Density-matrix bounds for HPOH⁺ as P–O–H1 bends, (8e, 7o)

The model geometry is planar Cs, with these bond lengths in Å: P–O 1.57; O–H1 0.98; P–H2 1.44. Angles: H1–O–P 118°, H2–P–O 95°. Dihedral: H1–O–P–H2 180°. From there the angle P–O–H1 is set to θ = 90°, 105°, 120°, 135°, 150°, 165° and 180°, the two arms turning rigidly in the molecular plane. At each point H is the Coulomb Hamiltonian of 8 electrons in the 7 natural orbitals of a ¹A′ CASSCF/def2-SVP solution, with 8 inner orbitals (7 a′, 1 a″) kept full. This finite model is defined by its integrals in double precision, and its lower bounds say nothing about the continuum.

Orbitals at 120° (Cs labels; main atomic weights):
1 (a′): on P; P 3s 74%, P 3p 14%
2 (a′): σ(O–H1); O 2p 67%, H1 1s 25%
3 (a′): σ(P–O); O 2p 69%, P 3p 24%
4 (a″): π(P–O); O 2p 83%, P 3p 16%
5 (a″): π*(P–O); P 3p 58%, O 2p 14%, non-valence 28%
6 (a′): σ*(P–O); P 3p 46%, O 2p 13%, non-valence 25%
7 (a′): σ*(O–H1); H1 1s 56%, O 2p 20%, non-valence 15%

E(θ) is H's lowest singlet eigenvalue, in millihartree (mEh) from −416.278 hartree. The correlation energy will mean its depth below the restricted Hartree–Fock solution of H that is reached from Φ, the closed-shell determinant of these orbitals with most weight in that state. How do the lower bounds hold up along this path, and do MP2 or coupled cluster fall below them?

Energy bounds are rounded outwards (lower ones down, upper ones up), and MP2, CCSD and CCSD(T) energies towards E. The bounds' gaps, and the percentages that follow, come from the printed numbers.

⟨H⟩ is linear in the one- and two-electron density matrices (the moments), so its minimum under conditions that every state obeys is a lower bound, here certified in interval arithmetic. The minimizing moments are called the optimum. With annihilators a, occupations n = a†a and their total N, ⟨B†B⟩ ≥ 0 for any linear combination B of monomials aa (D), a†a† (Q) or a†a (G). For aaa (T1) or a†aa (T2), the three-electron terms cancel in ⟨B†B + BB†⟩ ≥ 0. The moments are spin-invariant, and obey the sum rules ⟨X(N − 8)⟩ = ⟨XS_z⟩ = 0 for X = 1 or a†a.

Full CI gives the trial state Ψ (¹A′), which is numerically exact, so the gaps below are the lower bounds' own slack.
θ | natural occupations | weight of Φ | correlation energy | E ≤
90° | 2.00 1.98 1.97 1.96 0.04 0.03 0.03 | 0.95 | 109 | −87.096
105° | 2.00 1.98 1.97 1.96 0.04 0.03 0.02 | 0.96 | 106 | −101.844
120° | 2.00 1.98 1.97 1.96 0.04 0.03 0.02 | 0.96 | 104 | −104.396
135° | 2.00 1.98 1.98 1.96 0.04 0.03 0.02 | 0.96 | 102 | −99.294
150° | 2.00 1.98 1.98 1.96 0.04 0.03 0.02 | 0.96 | 99.6 | −90.624
165° | 2.00 1.98 1.98 1.96 0.04 0.02 0.02 | 0.96 | 97.2 | −82.361
180° | 2.00 1.98 1.98 1.96 0.04 0.02 0.02 | 0.96 | 97.1 | −80.037

Lower bounds, with each gap as a share of the correlation energy:
θ | DQ | DQG | DQG+T1 | DQG+T1+T2
90° | −622 (491%) | −91.75 (4.3%) | −89.73 (2.4%) | −87.491 (0.36%)
105° | −609 (478%) | −106.29 (4.2%) | −104.27 (2.3%) | −102.205 (0.34%)
120° | −593 (470%) | −108.80 (4.2%) | −106.72 (2.2%) | −104.737 (0.33%)
135° | −574 (465%) | −103.71 (4.3%) | −101.55 (2.2%) | −99.618 (0.32%)
150° | −554 (465%) | −95.05 (4.4%) | −92.82 (2.2%) | −90.931 (0.31%)
165° | −541 (472%) | −86.47 (4.2%) | −84.48 (2.2%) | −82.642 (0.29%)
180° | −544 (478%) | −83.30 (3.4%) | −82.18 (2.2%) | −80.302 (0.27%)
mean seconds | 0.07 | 0.1 | 0.3 | 1.7

Next is the DQG optimum, uncertified. An eigenvalue is the least value of a condition's mean square over B with coefficients of norm 1 (– if above −10⁻⁵).
θ | DQG gap | largest difference from Ψ's occupations | T1 eigenvalue | T2 eigenvalue | gap closed by T1
90° | 4.654 | 0.0048 | −0.0033 | −0.0043 | 43%
105° | 4.446 | 0.0044 | −0.0032 | −0.0043 | 45%
120° | 4.404 | 0.0042 | −0.0033 | −0.0043 | 47%
135° | 4.416 | 0.0042 | −0.0033 | −0.0042 | 49%
150° | 4.426 | 0.0043 | −0.0032 | −0.0040 | 50%
165° | 4.109 | 0.0044 | −0.0026 | −0.0033 | 48%
180° | 3.263 | 0.0039 | −0.0016 | −0.0022 | 34%

At 90°, where the DQG gap is largest in mEh, Ψ has the leading weights |2222000⟩ 0.954, |2220200⟩ 0.010, |2211110⟩ 0.010 (digits are occupations of that point's natural orbitals, in order). The DQG optimum violates T2, for example on orbitals 2 [σ(O–H1)], 3 [σ(P–O)], 6 [σ*(P–O)] and 7 [σ*(O–H1)]. Take B₁ = a†₆↑a₇↑a₃↑ and B₂ = a†₆↑a₇↑a₂↑ (braces are anticommutators).
rounded mean of | Ψ | DQG
{B₁†, B₁} = n₃↑(1−n₆↑)n₇↑ + (1−n₃↑)n₆↑(1−n₇↑) = n₆↑ − n₃↑n₆↑ + n₃↑n₇↑ − n₆↑n₇↑ | 0.0218 | 0.0216
{B₂†, B₂} = n₂↑(1−n₆↑)n₇↑ + (1−n₂↑)n₆↑(1−n₇↑) | 0.0021 | 0.0005
{B₁†, B₂} = [(1−n₆↑)n₇↑ − n₆↑(1−n₇↑)]a†₃↑a₂↑ = −(n₆↑ − n₇↑)a†₃↑a₂↑ | 0.0054 | 0.0057
In the last column the cross term's size exceeds the Cauchy–Schwarz limit √(0.0216×0.0005) = 0.0033. For B = B₁ − 3B₂, ⟨B†B + BB†⟩ = 0.0216 + 9×0.0005 − 6×0.0057 = −0.0081, against 0.0083 in Ψ. Alone, this 2×2 block gives E ≥ −91.66, closing 1.9% of the gap.

That optimum also violates T1, for example on orbitals 2 [σ(O–H1)], 4 [π(P–O)], 5 [π*(P–O)] and 7 [σ*(O–H1)]. Take B₁ = a₇↑a₅↑a₂↓ and B₂ = a₅↓a₅↑a₄↑.
rounded mean of | Ψ | DQG
{B₁†, B₁} = n₂↓n₅↑n₇↑ + (1−n₂↓)(1−n₅↑)(1−n₇↑) = 1 − n₂↓ − n₅↑ − n₇↑ + n₂↓n₅↑ + n₂↓n₇↑ + n₅↑n₇↑ | 0.0043 | 0.0043
{B₂†, B₂} = n₄↑n₅↑n₅↓ + (1−n₄↑)(1−n₅↑)(1−n₅↓) | 0.0010 | −0.0001
{B₁†, B₂} = [n₅↑ + (1−n₅↑)]a†₂↓a†₇↑a₅↓a₄↑ = a†₂↓a†₇↑a₅↓a₄↑ | 0.0005 | 0.0022
The last column's −0.0001 for B₂ is already impossible, and the cross term makes it worse. For B = B₁ − 2B₂, ⟨B†B + BB†⟩ = 0.0043 − 4×0.0001 − 4×0.0022 = −0.0049, against 0.0063 in Ψ. Alone, this 2×2 block gives E ≥ −91.71, closing 0.9% of the gap.

At 120°, Ψ has the leading weights |2222000⟩ 0.957, |2220200⟩ 0.010, |2211110⟩ 0.010. The DQG optimum violates T2, for example on orbitals 2 [σ(O–H1)], 4 [π(P–O)], 5 [π*(P–O)] and 7 [σ*(O–H1)]. Take B₁ = a†₂↓a₄↑a₂↑ and B₂ = a†₅↓a₇↑a₂↑.
rounded mean of | Ψ | DQG
{B₁†, B₁} = n₂↑(1−n₂↓)n₄↑ + (1−n₂↑)n₂↓(1−n₄↑) = n₂↓ − n₂↑n₂↓ + n₂↑n₄↑ − n₂↓n₄↑ | 0.0034 | 0.0035
{B₂†, B₂} = n₂↑(1−n₅↓)n₇↑ + (1−n₂↑)n₅↓(1−n₇↑) | 0.0005 | −0.0003
{B₁†, B₂} = [n₂↑ + (1−n₂↑)]a†₄↑a†₅↓a₇↑a₂↓ = a†₄↑a†₅↓a₇↑a₂↓ | −0.0004 | −0.0023
The last column's −0.0003 for B₂ is already impossible, and the cross term makes it worse. For B = B₁ + 2B₂, ⟨B†B + BB†⟩ = 0.0035 − 4×0.0003 − 4×0.0023 = −0.0069, against 0.0038 in Ψ. Alone, this 2×2 block gives E ≥ −108.73, closing 1.6% of the gap.

That optimum also violates T1, for example on orbitals 2 [σ(O–H1)], 4 [π(P–O)], 5 [π*(P–O)] and 7 [σ*(O–H1)]. Take B₁ = a₇↑a₅↑a₂↓ and B₂ = a₅↓a₅↑a₄↑.
rounded mean of | Ψ | DQG
{B₁†, B₁} = n₂↓n₅↑n₇↑ + (1−n₂↓)(1−n₅↑)(1−n₇↑) = 1 − n₂↓ − n₅↑ − n₇↑ + n₂↓n₅↑ + n₂↓n₇↑ + n₅↑n₇↑ | 0.0036 | 0.0036
{B₂†, B₂} = n₄↑n₅↑n₅↓ + (1−n₄↑)(1−n₅↑)(1−n₅↓) | 0.0008 | 0.0000
{B₁†, B₂} = [n₅↑ + (1−n₅↑)]a†₂↓a†₇↑a₅↓a₄↑ = a†₂↓a†₇↑a₅↓a₄↑ | −0.0004 | −0.0023
In the last column B₂ has a mean square of about zero, which by Cauchy–Schwarz leaves no room for such a cross term. For B = B₁ + 2B₂, ⟨B†B + BB†⟩ = 0.0036 + 4×0.0000 − 4×0.0023 = −0.0056, against 0.0052 in Ψ. Alone, this 2×2 block gives E ≥ −108.75, closing 1.1% of the gap.

At 180°, Ψ has the leading weights |2222000⟩ 0.962, |2220200⟩ 0.010, |2211110⟩ 0.0081. The DQG optimum violates T1, for example on orbitals 1 [on P], 4 [π(P–O)] and 5 [π*(P–O)]. Take B₁ = a₄↑a₁↓a₁↑ and B₂ = a₅↓a₅↑a₄↑.
rounded mean of | Ψ | DQG
{B₁†, B₁} = n₁↑n₁↓n₄↑ + (1−n₁↑)(1−n₁↓)(1−n₄↑) = 1 − n₁↑ − n₁↓ − n₄↑ + n₁↑n₁↓ + n₁↑n₄↑ + n₁↓n₄↑ | 0.9806 | 0.9796
{B₂†, B₂} = n₄↑n₅↑n₅↓ + (1−n₄↑)(1−n₅↑)(1−n₅↓) | 0.0008 | −0.0001
{B₁†, B₂} = [n₄↑ + (1−n₄↑)]a†₁↑a†₁↓a₅↓a₅↑ = a†₁↑a†₁↓a₅↓a₅↑ | −0.0175 | −0.0227
The last column's −0.0001 for B₂ is already impossible, and the cross term makes it worse. For B = B₁ + 26B₂, ⟨B†B + BB†⟩ = 0.9796 − 676×0.0001 − 52×0.0227 = −0.2684, against 0.6114 in Ψ. Alone, this 2×2 block, the better of two tried, gives E ≥ −83.28, closing 0.6% of the gap.

MP2, CCSD (iterated from the CISD amplitudes) and CCSD(T) are floating-point values for the same H, on the restricted Hartree–Fock solution that Φ relaxes to.
θ | HOMO–LUMO gap (hartree) | MP2 | CCSD | CCSD(T)
90° | 0.92 | −83.4 | −85.97 | −86.40
105° | 0.94 | −97.1 | −100.87 | −101.22
120° | 0.95 | −99.0 | −103.49 | −103.82
135° | 0.96 | −93.6 | −98.42 | −98.75
150° | 0.97 | −85.0 | −89.79 | −90.11
165° | 0.98 | −77.8 | −81.56 | −81.87
180° | 0.97 | −77.0 | −79.15 | −79.56
All the values shown lie above the upper bounds, and so above E.

One point's lower bound and another's upper bound enclose E(180°) − E(120°), which the trial energies put at 24.359.
conditions | at least | at most | width over that
DQG | −83.30 − (−104.396) = 21.096 | −80.037 − (−108.80) = 28.763 | 31%
DQG+T1 | −82.18 − (−104.396) = 22.216 | −80.037 − (−106.72) = 26.683 | 18%
DQG+T1+T2 | −80.302 − (−104.396) = 24.094 | −80.037 − (−104.737) = 24.7 | 2.5%
DQG+T1 proves that 120° is the lowest of these points in this orbital space, whereas DQG cannot rule out 105°.